Order of two Bloch levels at Γ in a tetragonal lattice with space group P4₃2₁2

A particle in the infinite continuum has H = −∇² + V, with

V = −0.4 C₁ − 0.2 C₂
C₁ = sin x cos z − sin x sin z + sin y cos z + sin y sin z
C₂ = sin 2x cos z + sin 2x sin z + sin 2y cos z − sin 2y sin z

The coordinates are the phases bᵢ·r of the cell's reciprocal basis, so ∇² = ∂x² + ∂y² + 0.75∂z², with energies in units of ħ²b₁²/2m. Reciprocal vectors G = (h, j, l) have integer entries, and |G|² = h² + j² + 0.75l².

At Bloch vector k = (0, 0, 0), sector A is even under (x, y, z) → (y, x, −z), and odd under (−x + π, y + π, −z + 3π/2). Sector B is odd under (−x + π, y + π, −z + 3π/2) and (y, x, −z). Bound their lowest levels, E_A and E_B, and Δ = E_B − E_A.

Bounds are rounded outwards (lower ones down, upper ones up). Percentages, and bounds on Δ for this V, come from the printed numbers.

Term by term V ≥ −(0.4×4 + 0.2×4) = −2.4, and subdividing the cell proves V ≥ v = −1.04.

Sector A has symmetrized waves of kinetic energy 1, 1.75, 2, …, of which 16 are needed.

function | kinetic energy t | mean square
f₁ = cos x + cos y | 1 | 1
f₂ = sin x cos z + sin x sin z + sin y cos z − sin y sin z | 1.75 | 1
f₃ = sin x sin y | 2 | 1/4
f₄ = sin(x + y) cos z − sin(x − y) sin z | 2.75 | 1/2
f₅ = cos x sin 2z − cos y sin 2z | 4 | 1/2
f₆ = sin 2x cos z − sin 2x sin z + sin 2y cos z + sin 2y sin z | 4.75 | 1
f₇ = cos 2x cos y + cos x cos 2y | 5 | 1/2
f₈ = cos x cos y cos 2z | 5 | 1/8
f₉ = sin(2x + y) sin z + sin(2x − y) cos z − sin(x + 2y) sin z − sin(x − 2y) cos z | 5.75 | 1
f₁₀ = sin(2x + y) cos z + sin(2x − y) sin z + sin(x + 2y) cos z + sin(x − 2y) sin z | 5.75 | 1
f₁₁ = sin 2x sin y cos 2z + sin x sin 2y cos 2z | 8 | 1/4
f₁₂ = cos 2x cos y sin 2z − cos x cos 2y sin 2z | 8 | 1/4
f₁₃ = sin 3x cos z + sin 3x sin z + sin 3y cos z − sin 3y sin z | 9.75 | 1
f₁₄ = sin 3x sin y + sin x sin 3y | 10 | 1/2
f₁₅ = cos 3x cos y cos 2z + cos x cos 3y cos 2z | 13 | 1/4
f₁₆ = sin 3x sin y sin 2z − sin x sin 3y sin 2z | 13 | 1/4

C₁f₁ = f₄ + (1/2) f₆
C₂f₁ = (1/2) f₂ + (1/2) f₉ + (1/2) f₁₀ + (1/2) f₁₃
Vf₁ = −0.1 f₂ − 0.4 f₄ − 0.2 f₆ − 0.1 f₉ − 0.1 f₁₀ − 0.1 f₁₃
C₁f₄ = (1/2) f₁ + (1/2) f₅ − (1/2) f₇ + (1/2) f₁₁ + (1/2) f₁₂
C₂f₄ = f₃ + f₈ + (1/2) f₁₄ − (1/2) f₁₅ + (1/2) f₁₆
Vf₄ = −0.2 f₁ − 0.2 f₃ − 0.2 f₅ + 0.2 f₇ − 0.2 f₈ − 0.2 f₁₁ − 0.2 f₁₂ − 0.1 f₁₄ + 0.1 f₁₅ − 0.1 f₁₆

So f₁ has energy θ = 1, and squared couplings (after normalization) w₂ = 0.1² = 0.01, w₄ = 0.4²/2 = 0.08, w₆ = 0.2² = 0.04, w₉ = 0.1² = 0.01, w₁₀ = 0.1² = 0.01 and w₁₃ = 0.1² = 0.01. Orthogonal to f₁ and f₄, H ≥ t + v ≥ 1.75 − 1.04 = 0.71. So E = 0.672 is a lower bound if the Schur complement of H − E on f₁ and f₄ is nonnegative. Each other function lowers that by at most the product of its couplings over t + v − E, which leaves [[a, b], [b, c]], with
a = 0.328 − 0.01/0.038 − 0.04/3.038 − 0.02/4.038 − 0.01/8.038 ≥ 0.0454
c = 1.039 − 0.01/0.288 − 0.02/2.288 − 0.025/3.288 − 0.02/6.288 − 0.005/8.288 − 0.005/11.288 ≥ 0.9837
b = −0.2
As a > 0 and ac ≥ b², E_A ≥ 0.672. From above, f₁ + u f₄ has energy (1 − 0.4 u + 1.375 u²)/(1 + 0.5 u²), and u = 0.22 gives E_A ≤ 0.956.

Sector B starts at t = 1, 1.75, 2.75, …, of which 15 are needed.

function | t | mean square
g₁ = cos x − cos y | 1 | 1
g₂ = sin x cos z + sin x sin z − sin y cos z + sin y sin z | 1.75 | 1
g₃ = sin(x + y) sin z − sin(x − y) cos z | 2.75 | 1/2
g₄ = cos x sin 2z + cos y sin 2z | 4 | 1/2
g₅ = sin 2x cos z − sin 2x sin z − sin 2y cos z − sin 2y sin z | 4.75 | 1
g₆ = cos 2x cos y − cos x cos 2y | 5 | 1/2
g₇ = sin x sin y sin 2z | 5 | 1/8
g₈ = sin(2x + y) sin z + sin(2x − y) cos z + sin(x + 2y) sin z + sin(x − 2y) cos z | 5.75 | 1
g₉ = sin(2x + y) cos z + sin(2x − y) sin z − sin(x + 2y) cos z − sin(x − 2y) sin z | 5.75 | 1
g₁₀ = sin 2x sin y cos 2z − sin x sin 2y cos 2z | 8 | 1/4
g₁₁ = cos 2x cos y sin 2z + cos x cos 2y sin 2z | 8 | 1/4
g₁₂ = sin 3x cos z + sin 3x sin z − sin 3y cos z + sin 3y sin z | 9.75 | 1
g₁₃ = sin 3x sin y − sin x sin 3y | 10 | 1/2
g₁₄ = cos 3x cos y cos 2z − cos x cos 3y cos 2z | 13 | 1/4
g₁₅ = sin 3x sin y sin 2z + sin x sin 3y sin 2z | 13 | 1/4

C₁g₁ = g₃ + (1/2) g₅
C₂g₁ = (1/2) g₂ − (1/2) g₈ − (1/2) g₉ + (1/2) g₁₂
Vg₁ = −0.1 g₂ − 0.4 g₃ − 0.2 g₅ + 0.1 g₈ + 0.1 g₉ − 0.1 g₁₂
C₁g₃ = (1/2) g₁ + (1/2) g₄ + (1/2) g₆ + (1/2) g₁₀ − (1/2) g₁₁
C₂g₃ = g₇ + (1/2) g₁₃ + (1/2) g₁₄ + (1/2) g₁₅
Vg₃ = −0.2 g₁ − 0.2 g₄ − 0.2 g₆ − 0.2 g₇ − 0.2 g₁₀ + 0.2 g₁₁ − 0.1 g₁₃ − 0.1 g₁₄ − 0.1 g₁₅

Here θ = 1, and w₂ = 0.1² = 0.01, w₃ = 0.4²/2 = 0.08, w₅ = 0.2² = 0.04, w₈ = 0.1² = 0.01, w₉ = 0.1² = 0.01 and w₁₂ = 0.1² = 0.01. Keeping g₁ and g₃, with E = 0.672 below 1.75 − 1.04:
a = 0.328 − 0.01/0.038 − 0.04/3.038 − 0.02/4.038 − 0.01/8.038 ≥ 0.0454
c = 1.039 − 0.02/2.288 − 0.025/3.288 − 0.02/6.288 − 0.005/8.288 − 0.005/11.288 ≥ 1.0184
b = −0.2
As a > 0 and ac ≥ b², E_B ≥ 0.672. From above, g₁ + u g₃ has energy (1 − 0.4 u + 1.375 u²)/(1 + 0.5 u²), and u = 0.22 gives E_B ≤ 0.956.

So far −0.284 ≤ Δ ≤ 0.284, which leaves the order open. Now let P project on a sector's n functions of least kinetic energy, listed above or not. Ritz's upper bound ignores the rest. Schur's lower bound keeps the couplings to them, but lowers V to −1.04 among them. Aronszajn's lowers W = V + 1.04 ≥ 0 to WP(PWP)⁻¹PW, and also bounds the second level, which Temple's inequality needs.

sector | n | Ritz (upper) | Schur | Aronszajn | Temple | (upper − best lower)/splitting | time
A | 1 | 1.00 | 0.66 | 0.68 | no bound | 4609% | 3 ms
A | 3 | 0.99 | 0.86 | 0.87 | 0.59 | 1728% | 2 ms
A | 7 | 0.9260 | 0.9184 | 0.9186 | 0.8556 | 107% | 2 ms
A | 16 | 0.9211 | 0.9196 | 0.9196 | 0.8990 | 22% | 3 ms
A | 36 | 0.9197872 | 0.9197834 | 0.9197834 | 0.9196668 | 0.055% | 5 ms
A | 81 | 0.91978367 | 0.91978363 | 0.91978363 | 0.91978208 | 0.00058% | 12 ms
B | 1 | 1.00 | 0.66 | 0.68 | no bound | 4609% | 4 ms
B | 3 | 0.944 | 0.921 | 0.921 | 0.847 | 331% | 4 ms
B | 7 | 0.9321 | 0.9254 | 0.9255 | 0.8932 | 95% | 4 ms
B | 16 | 0.9280 | 0.9265 | 0.9265 | 0.9148 | 22% | 4 ms
B | 38 | 0.9267291 | 0.9267263 | 0.9267263 | 0.9266734 | 0.040% | 6 ms
B | 84 | 0.92672656 | 0.92672652 | 0.92672652 | 0.92672570 | 0.00058% | 16 ms

Hence 0.00694285 ≤ Δ ≤ 0.00694293, and A is lower. Among all the levels at this k (uncertified), E_A is band 4 and E_B is band 5.

First-order perturbation theory gives Δ = 0, missing the splitting. Second order gives 1 − 0.01/0.75 − 0.08/1.75 − 0.04/3.75 − 0.02/4.75 − 0.01/8.75 ≈ 0.9249 for A, which is provably too high, by about 74% of |Δ|. For B it gives 1 − 0.01/0.75 − 0.08/1.75 − 0.04/3.75 − 0.02/4.75 − 0.01/8.75 ≈ 0.9249, which is provably too low, by about 26% of |Δ|.

By Hellmann–Feynman, ⟨C⟩ is a level's slope in that term's amplitude. Every term has mean 0 in f₁ and g₁. The means in the converged states are uncertified.

term | mean in state A | in state B
C₁ | 0.31 | 0.27
C₂ | 0.24 | 0.18

Removing any one term leaves a proved |Δ| ≤ 0.000001.